A Delsarte–Yudin test of an eigenspace embedding of the folded 8-cube as a ground state of 1/(r² + 1)² on S²⁷

N = 128 classical particles lie on the unit sphere in ℝ²⁸, and r is the chord between two. The energy E sums 1/(r² + 1)² over all 8128 pairs, and E₀ is its minimum. The candidate is the vertices of the folded 8-cube, which is distance-regular with intersection array {8, 7, 6, 5; 1, 2, 3, 8}, projected on the eigenspace −4 of its adjacency matrix and normalized.

Bounds are rounded outwards (lower ones down, upper ones up). Unlike other decimals, differences from a bound (also as percentages) use its printed value.

A vertex has 8, 28, 56, 35 others at graph distances 1, 2, 3, 4. The eigenvalue equation for the inner products t_i at distance i reads 8t₁ = −4, 1 + 7t₂ = −4t₁, 2t₁ + 6t₃ = −4t₂, 3t₂ + 5t₄ = −4t₃, so they are −1/2, 1/7, 1/14, −1/7. Their squares sum to 32/7 over all vertices, which confirms the dimension 128/(32/7) = 28.

With t = x·y = 1 − r²/2, a pair has f(t) = 1/(3 − 2t)². The zonal polynomials of S²⁷ are P₁ = t, P₂ = (28t² − 1)/27, P₃ = (10t³ − t)/9, P₄ = (320t⁴ − 60t² + 1)/261, … Decimals are calculated from unrounded values, and then rounded.
t | partners n | f | P₂ | P₃ | P₄
−1/2 | 8 | 1/16 | 2/9 | −1/12 | 2/87
−1/7 | 35 | 49/529 | −1/63 | 13/1029 | −73/208887
1/14 | 56 | 49/400 | −2/63 | −31/4116 | 562/208887
1/7 | 28 | 49/361 | −1/63 | −13/1029 | −73/208887
So E/N = ½ Σ n f = 7.20126. The candidate's structure factors S_k = 1 + Σ n P_k are S₁ = 0, S₂ = 0, S₃ = 0, S₄ = 13056/9947, so it's a 3-design. Any configuration's S_k are sums of squares, and for h = Σ c_k P_k,
2E/N = 128c₀ − h(1) + Σ n (f − h) + Σ_(k≥1) c_k S_k.
A bound needs h ≤ f and c₁, c₂, … ≥ 0.

Interpolating f at its own −1/2, −1/2, −1/7, −1/7, 1/14, 1/14, 1/7, 1/7 gives Newton coefficients 1/16, 1/16, 259/4232, 2499/48668, 0.047290417, 62426/1520875, 0.036405134, 0.03136425, and h = 0.116832 + 0.16281074 P₁ + 0.16540888 P₂ + 0.14456359 P₃ + 0.11257001 P₄ + 0.076792841 P₅ + 0.041997709 P₆ + 0.016367914 P₇. It proves E₀/N ≥ 7.0585, and misses the candidate by (c₄S₄ + c₅S₅ + c₆S₆ + c₇S₇)/2 ≈ 0.143.

In an ideal 3-design, the 127 partners would have Σt = −1, Σt² = 25/7, Σt³ = −1. Gauss quadrature puts them at the roots of 77t² + 21t − 2, that is at −0.3475, 0.0748, with weights 24.85, 102.15. Let h touch f nearby. The divided differences of f at −5/14, −5/14, 1/13, 1/13 are
order 0: 49/676, 49/676, 169/1369, 169/1369
order 1: 343/4394, 4179/35594, 8788/50653
order 2: 20972/231361, 6545/50653
order 3: 58506/658489
Newton's products expand as
t + 5/14 = 5/14 + P₁
(t + 5/14)² = 8/49 + (5/7) P₁ + (27/28) P₂
(t + 5/14)²(t − 1/13) = 33/2548 + (2199/12740) P₁ + (783/1274) P₂ + (9/10) P₃
So h = 0.11631423 + 0.15814414 P₁ + 0.14201534 P₂ + 0.079963978 P₃. The slack f − h = (98/658489)(t + 5/14)²(t − 1/13)²(1136 − 597t)/(3/2 − t)² is nonnegative on [−1, 1). Hence E₀/N ≥ (128c₀ − h(1))/2 ≈ (128 × 0.11631423 − 0.4964377)/2, and
7.19589 ≤ E₀/N ≤ 7.20126.

These bounds differ by 0.00537, which is 2.5% of the 0.218 saved over random positions. Of the slack, 27.0% comes from t = −1/2, 48.7% from t = −1/7, 0.2% from t = 1/14 and 24.1% from t = 1/7. The candidate is not a ground state: numerical descent reaches a verified E/N ≤ 7.20094, which is below the candidate's E/N by 0.00032, or 6.0% of the gap. So 7.19589 ≤ E₀/N ≤ 7.20094.

Lower degrees give 6.98 (degree 1, contacts at −0.008) and 7.120 (degree 2, contacts at −1, 0.02).